Inner projections for a two-electron quantum dot, with truncated Coulomb repulsion

Two electrons in ℝ² have H = ½(p₁² + p₂² + r₁² + r₂²) + V in oscillator units, with V = 0.8/(0.5 + r) at distance r. E is the lowest level with relative angular momentum 4 (a singlet) and an unexcited centre of mass.

Bounds are rounded outwards (lower ones down, upper ones up). Gaps come from the printed numbers.

Write the state as f(r) times the free r⁴ exp(−r²/4). On f, H = 6 + K + V, and means ⟨…⟩ have the weight r⁹ exp(−r²/2). Here Krᵏ = k rᵏ − k(k + 8) rᵏ⁻², so Kr² = −20 + 2r² and Kr³ = −33r + 3r³. Its levels are 0, 2, 4, … ⟨Krᵏ⟩ = 0 and ⟨r⟩ = μ = (315/128)√(π/2) ≈ 3.084328 give ⟨r²⟩ = 10, ⟨r³⟩ = 11μ, ⟨r⁴⟩ = 120, ⟨r⁵⟩ = 143μ, ⟨r⁶⟩ = 1680 and ⟨r⁷⟩ = 2145μ.

Schwarz's inequality gives V ≥ |g⟩⟨g|/⟨g²/V⟩ for any g. Choosing g = (K − ε)f makes this weaker repulsion solvable: it lifts as many of K's levels above ε as the quadratic form G = ⟨fg⟩ + ⟨g²/V⟩ has negative directions. Try f = 1, with Kf = 0 and 1/V = (0.5 + r)/0.8:
⟨(0.5 + r)f²⟩ = ⟨1/2 + r⟩ = 1/2 + μ.
So G ≈ 4.4804ε² − ε, negative from 0 to 0.223. Hence E − 6 ≥ 0.223.

At ε = 0.231, one level must be lifted:
f = 1 + 0.0115r² − 0.00124r³
g ≈ −0.461 + 0.04092r + 0.0203435r² − 0.00343356r³ (used unrounded)
⟨fg⟩ ≈ ⟨−0.461 + 0.04092r + 0.015042r² − 0.00239134r³ + 0.000183209r⁴ − 0.0000647119r⁵ + 4.25761×10⁻⁶r⁶⟩ ≈ −0.264906
⟨g²/V⟩ ≈ ⟨0.132826 + 0.242071r − 0.0578367r² − 0.0183337r³ + 0.00612135r⁴ + 0.000078756r⁵ − 0.000167258r⁶ + 0.0000147367r⁷⟩ ≈ 0.264868.
G ≈ −0.000038 < 0, so E − 6 ≥ 0.231. Bazley's projection on 1, 2, 4, 8 and 16 of K's eigenfunctions gives 0.2231, 0.2299, 0.23108, 0.2311980 and 0.23120481.

Building f from the first n of 1, r², r³, …, with Rayleigh–Ritz in the same, encloses E − 6. Gaps are relative to V's shift of this level, about 0.231.
n | lower | upper | gap | time
2 | 0.2299 | 0.2313 | 0.61% | 9 ms
3 | 0.23103 | 0.23122 | 0.082% | 7 ms
4 | 0.231178 | 0.231206 | 0.012% | 10 ms
6 | 0.23120427 | 0.23120512 | 0.00037% | 20 ms
8 | 0.231205064 | 0.231205104 | 1.7×10⁻⁵% | 30 ms
So 6.231205064 ≤ E ≤ 6.231205104.